Stretching zero-point energy of diiodostibine

Consider the 3 bonds of diiodostibine (SMILES [I][SbH][I]), leaving out all other motion: 1 and 2 are Sb–I (2.757 Å, a = 1.27 Å⁻¹); 3 is Sb–H (1.720 Å, a = 1.42 Å⁻¹). With Δrᵢ a bond's extension and aᵢ its Morse parameter, let xᵢ = aᵢΔrᵢ ∈ ℝ, pᵢ = −i∂/∂xᵢ and yᵢ = 1 − exp(−xᵢ). Wilson's kinetic matrix and B3LYP/def2-TZVPP force constants, rounded and without couplings under 0.4%, give symmetric matrices g and f. In cm⁻¹, H = p·gp + y·fy, with

p·gp = 0.439(p₁² + p₂²) + 34p₃² − 0.098p₁p₂,
y·fy = 20300(y₁² + y₂²) + 26900y₃² + 3700y₁y₂ + 330(y₁y₃ + y₂y₃).

Bound its lowest eigenvalue E. All claims are about this model, not about experiment.

Bounds, including any figure marked "at least", are rounded outwards (lower ones down, upper ones up); within lower bounds, ε and d·η/2 are rounded up, and the bonds' energies down, while the full N is shrunk slightly. The percentages below come from the printed numbers.

Uncoupled, each bond would be a Morse oscillator with energy √(gᵢᵢfᵢᵢ) − gᵢᵢ/4, in all 2·94.2921 + 947.8472 = 1136.4314. Since |2gᵢⱼpᵢpⱼ| ≤ ε(gᵢᵢpᵢ² + gⱼⱼpⱼ²) for ε = |gᵢⱼ|/√(gᵢᵢgⱼⱼ), and likewise for f, paying for the cross terms leaves the shares (0.888, 0.888, 1) of the gᵢᵢ and (0.9, 0.9, 0.984) of the fᵢᵢ. So E ≥ 2·84.29 + 940.16 = 1108.74, and with one quantum in bond 1 the next level is at least 1276.75.

Completing a square with any vector field F(x) gives p·gp ≥ div F − F·g⁻¹F. Take F = N(y − η) for a matrix N with diagonal d, so that div F = Σdᵢ(1 − yᵢ), and put η = f⁻¹d/2. What remains is a quadratic form, and

E ≥ tr N − d·η/2 whenever f − Nᵀg⁻¹N ⪰ 0.

For N = diag(91.9, 91.9, 954.3) that matrix has the pivots 819, 691, 4.95, and E ≥ 1138.1 − 8.64. The choice N = √(gf) makes the matrix vanish. Its trace is half the sum of the harmonic frequencies 185.9, 189.8, 1912.7, which before their rounding is at least 1144.17417. It has d = (93.91, 93.91, 956.35) and η = (0.00199, 0.00199, 0.0178), whose unrounded values give d·η/2 ≤ 8.67501. A rounded version that passes the test exactly is N = [93.9, −0.97, 0.06; −0.97, 93.9, 0.06; 5.35, 5.35, 956.24], which gives 1135.36.

From above, take the product of exp(−bᵢ(1 − mᵢ)xᵢ + bᵢyᵢ), with b = (215, 215, 28.13) and means ⟨y⟩ = m = (0.002, 0.002, 0.0178). Its energy is 563.894 (kinetic) + 563.856 (variances) + 8.724 (m·fm). Ritz's method multiplies it by polynomials in y. Each distance below is to the best opposite bound, 1135.500003 or 1135.500009, relative to the anharmonic correction 8.67501.

method | bound | distance | time
N diagonal | ≥ 1129.46 | 70% | 30 ms
N full (9 entries) | ≥ 1135.49916 | 0.0098% | 5 ms
degree 0 (1 function) | ≤ 1136.48 | 11% | 20 ms
degree 2 (10 functions) | ≤ 1135.5067 | 0.077% | 20 ms
degree 4 (35 functions) | ≤ 1135.500069 | 0.00076% | 20 ms
degree 6 (84 functions) | ≤ 1135.500009 | 6.9×10⁻⁵% | 20 ms

Temple's inequality, with the variance 0.0006546 at degree 6 and the next level's bound 1276.75, gives E ≥ 1135.500003. That beats the full N. So 1135.500003 ≤ E ≤ 1135.500009 for diiodostibine, and the uncoupled value is too high by at least 0.93.

Forcing some entries of N to zero, and maximizing its trace again, shows what the 2 kinds of pair with the largest |NᵢⱼNⱼᵢ| are worth; the loss is the fall in the lower bound. Couplings are relative to the geometric mean of the diagonal, and the correlation of the y's is the Ritz state's.

pairs | bonds | in g | in f | correlation | loss
(1,2) | Sb–I, Sb–I | −0.112 | 0.091 | −0.101 | 1.9
(1,3) (2,3) | Sb–I, Sb–H | 0 | 0.007 | −0.002 | 2.8

For other masses, recalculate the full N, and the Ritz value at degree 6 with b and m adapted to the new g. A deuteron on bond 3 makes g₃₃ = 17.15 and 862.57422 ≤ E ≤ 862.57507.

Gaps and ratios use the printed bounds unless stated. Intermediate decimals and uncertified values are each rounded from full precision. The final lower bound is from Temple's inequality. The rounded N that is printed proves less.